Density-matrix bounds for HCNH⁺ and H₂NF at infinite separation

A is protonated hydrogen cyanide (HCNH⁺). The model geometry is linear, with these bond lengths in Å: C–N 1.14; C–H1 1.10; N–H2 1.02. H_A is its Coulomb Hamiltonian in the natural orbitals of a ¹A₁ CASSCF(4,4)/cc-pVDZ solution (C2v labels), with 5 inner orbitals (5 a₁) kept full. It is counted from the determinant with occupations |2200⟩, at −93.1653 hartree.
1 (b₁), 2 (b₂): π(C–N); N 2p 61%, C 2p 38%
3 (b₁), 4 (b₂): π*(C–N); C 2p 60%, N 2p 38%

B is fluoramine (H₂NF). The model geometry is Cs, with these bond lengths in Å: N–F 1.40; each N–H 1.03. Angles: H1–N–H2 104°, H1–N–F 103°. H_B is its Coulomb Hamiltonian in the natural orbitals of a ¹A′ CASSCF(6,6)/cc-pVDZ solution (Cs labels), with 6 inner orbitals (5 a′, 1 a″) kept full. It is counted from the determinant with occupations |222000⟩, at −154.9696 hartree.
5 (a′): σ(N–H); N 2p 54%, H 1s 33%
6 (a″): σ(N–H); N 2p 60%, H 1s 39%
7 (a′): σ(N–F); F 2p 63%, N 2p 33%
8 (a′): σ*(N–F); N 2p 49%, F 2p 31%
9 (a″): σ*(N–H); H 1s 58%, N 2p 35%
10 (a′): σ*(N–H); H 1s 53%, N 2p 22%, non-valence 11%

E is the lowest energy, in millihartree (mEh), of H = H_A + H_B with 10 electrons, in any spin and shared in any way between these fixed orbitals. This finite model is defined by its integrals in double precision, and its lower bounds say nothing about the continuum. Does a lower bound for the whole equal the sum of those for the parts?

Energy bounds are rounded outwards (lower ones down, upper ones up). The gaps and percentages that follow come from the printed numbers.

⟨H⟩ is linear in the one- and two-electron density matrices (the moments), so its minimum under conditions that every state obeys is a lower bound, here certified in interval arithmetic. The minimizing moments are called the optimum. With annihilators a, occupations n = a†a and their total N, ⟨Y†Y⟩ ≥ 0 for any linear combination Y of monomials aa (D), a†a† (Q) or a†a (G). For aaa (T1) or a†aa (T2), the three-electron terms cancel in ⟨Y†Y + YY†⟩ ≥ 0. T2′ is ⟨Y†Y + CC†⟩ ≥ 0, where C is of type a†aa and Y adds single annihilators to it.

With 4 electrons, A's lowest singlet has the leading weights |2200⟩ 0.943, |1111⟩ 0.022, |0220⟩ 0.016, |2002⟩ 0.016. With 6 electrons, B's lowest singlet has the leading weights |222000⟩ 0.955, |220200⟩ 0.020, |112011⟩ 0.0080, |202020⟩ 0.0052. H conserves N_A, the number of electrons on A, so each part can be bounded alone at each charge, by DQG from below and full CI from above.
N_A | charges | spins of the trial states | E_A in | E_B in | sum in
2 | HCNH³⁺ + H₂NF²⁻ | 1, 1 | [2117.0, 2117.1] | [1472.8, 1481.0] | [3589.8, 3598.1]
3 | HCNH²⁺ + H₂NF⁻ | 1/2, 1/2 | [769.3, 779.6] | [361.2, 368.0] | [1130.5, 1147.6]
4 | HCNH⁺ + H₂NF | 0, 0 | [−85.367, −82.743] | [−95.464, −90.469] | [−180.831, −173.212]
5 | HCNH + H₂NF⁺ | 1/2, 1/2 | [−39.1, −30.3] | [538.9, 551.1] | [499.8, 520.8]
6 | HCNH⁻ + H₂NF²⁺ | 1, 1 | [542.6, 542.7] | [1662.5, 1673.2] | [2205.1, 2215.9]
By the same method, the other splits lie above 5023. So −180.831 ≤ E ≤ −173.212, and this model's lowest split is HCNH⁺ + H₂NF. T1 and T2′ on each part raise the lower bound to −174.149. The trial energy of HCNH + H₂NF⁺ is 694.012 mEh higher. This transfer energy is not the real species', since the orbitals were optimized for HCNH⁺ + H₂NF, and favour those charges. The correlation energy, −E, is thus 173.212 mEh.

Now bound all 10 orbitals together, with spin-averaged moments and only ⟨X(N − 10)⟩ = 0 for X = 1 or a†a. The integer cuts are ⟨(N_A − j)(N_A − j − 1)⟩ ≥ 0 for whole j, which hold since no integer lies between j and j + 1. Gaps are to the numerically exact trial energy, −173.212. The last four columns are rounded, uncertified moments of each optimum.
conditions | E ≥ | gap over correlation energy | seconds | ⟨N_A⟩ | its variance | ⟨H_A⟩ | ⟨H_B⟩
DQ | −5012 | 2794% | 0.2 | 4.000 | −12.000 | −2245.4 | −2765.8
DQ, and variance ≥ 0 | −832 | 380% | 0.2 | 4.007 | 0.000 | −227.2 | −604.5
DQG | −181.24 | 4.6% | 0.4 | 4.003 | 0.000 | −86.5 | −94.8
DQG+T1 | −176.67 | 2.0% | 1 | 4.002 | 0.000 | −85.2 | −91.5
DQG, plus T1 and T2′ on each part | −174.496 | 0.74% | 1.4 | 4.003 | 0.000 | −85.1 | −89.4
DQG+T1+T2′ | −174.151 | 0.54% | 5.8 | 4.000 | 0.000 | −83.5 | −90.6
DQG and integer cuts | −181.04 | 4.5% | 0.5 | 4.000 | 0.000 | −85.5 | −95.6
DQG+T1+T2′ and integer cuts | −174.148 | 0.54% | 6.4 | 4.000 | 0.000 | −83.5 | −90.6

DQ allows a negative variance, which G forbids with Y = N_A − 4.000. Variance ≥ 0 alone brings 87% of G's gain. DQG on the whole is 0.409 mEh (0.24% of the correlation energy) below DQG on the parts. Its occupations are 1.94, 1.94, 0.07, 0.07, 1.97, 1.97, 1.95, 0.05, 0.03, 0.02, against 1.94, 1.94, 0.06, 0.06, 1.98, 1.98, 1.95, 0.05, 0.02, 0.02 in Ψ, the product of the two trial states, each averaged over its spin. The line through A's lower bounds at 4 and 5 electrons passes under those at every other charge, shown or not, so H_A ≥ −85.367 + 46.267(N_A − 4). At ⟨N_A⟩ − 4 = 0.0035 that asks for −85.3, and the optimum's −86.5 breaks it. The line through B's lower bounds at 5 and 6 electrons passes under those at every other charge, shown or not, so H_B ≥ 538.9 − 634.364(N_B − 5). At ⟨N_B⟩ − 5 = 0.9965 that asks for −93.3, and the optimum's −94.8 breaks it.

With the integer cuts, the DQG optimum violates T1 within one part, for example on orbitals 1 [A: π(C–N)], 2 [A: π(C–N)], 3 [A: π*(C–N)] and 4 [A: π*(C–N)]. Take Y₁ = a₄↓a₄↑a₁↑ and Y₂ = a₄↑a₃↑a₂↓ (braces are anticommutators).
rounded mean of | Ψ | DQG
{Y₁†, Y₁} = n₁↑n₄↑n₄↓ + (1−n₁↑)(1−n₄↑)(1−n₄↓) = 1 − n₁↑ − n₄↑ − n₄↓ + n₁↑n₄↑ + n₁↑n₄↓ + n₄↑n₄↓ | 0.0329 | 0.0365
{Y₂†, Y₂} = n₂↓n₃↑n₄↑ + (1−n₂↓)(1−n₃↑)(1−n₄↑) | 0.0067 | 0.0059
{Y₁†, Y₂} = −[n₄↑ + (1−n₄↑)]a†₁↑a†₄↓a₃↑a₂↓ = −a†₁↑a†₄↓a₃↑a₂↓ | 0.0149 | 0.0166
For Y = Y₁ − 2Y₂, the last column gives ⟨Y†Y + YY†⟩ = 0.0365 + 4×0.0059 − 4×0.0166 = −0.0063, against 0.0001 in Ψ. Adding this 2×2 block gives E ≥ −180.88, closing 2.0% of the gap.

With the integer cuts, the DQG optimum violates T2 within one part, for example on orbitals 5 [B: σ(N–H)], 6 [B: σ(N–H)] and 9 [B: σ*(N–H)]. Take Y₁ = a†₆↓a₉↑a₅↑ and Y₂ = a†₅↓a₉↑a₆↑.
rounded mean of | Ψ | DQG
{Y₁†, Y₁} = n₅↑(1−n₆↓)n₉↑ + (1−n₅↑)n₆↓(1−n₉↑) = n₆↓ − n₅↑n₆↓ + n₅↑n₉↑ − n₆↓n₉↑ | 0.0115 | 0.0133
{Y₂†, Y₂} = (1−n₅↓)n₆↑n₉↑ + n₅↓(1−n₆↑)(1−n₉↑) | 0.0018 | 0.0003
{Y₁†, Y₂} = −[n₉↑ + (1−n₉↑)]a†₅↑a†₅↓a₆↓a₆↑ = −a†₅↑a†₅↓a₆↓a₆↑ | −0.0040 | −0.0050
In the last column the cross term's size exceeds the Cauchy–Schwarz limit √(0.0133×0.0003) = 0.0020. For Y = Y₁ + 2Y₂, ⟨Y†Y + YY†⟩ = 0.0133 + 4×0.0003 − 4×0.0050 = −0.0055, against 0.0027 in Ψ. Adding this 2×2 block gives E ≥ −180.98, closing 0.8% of the gap. Some tries that closed less are left out.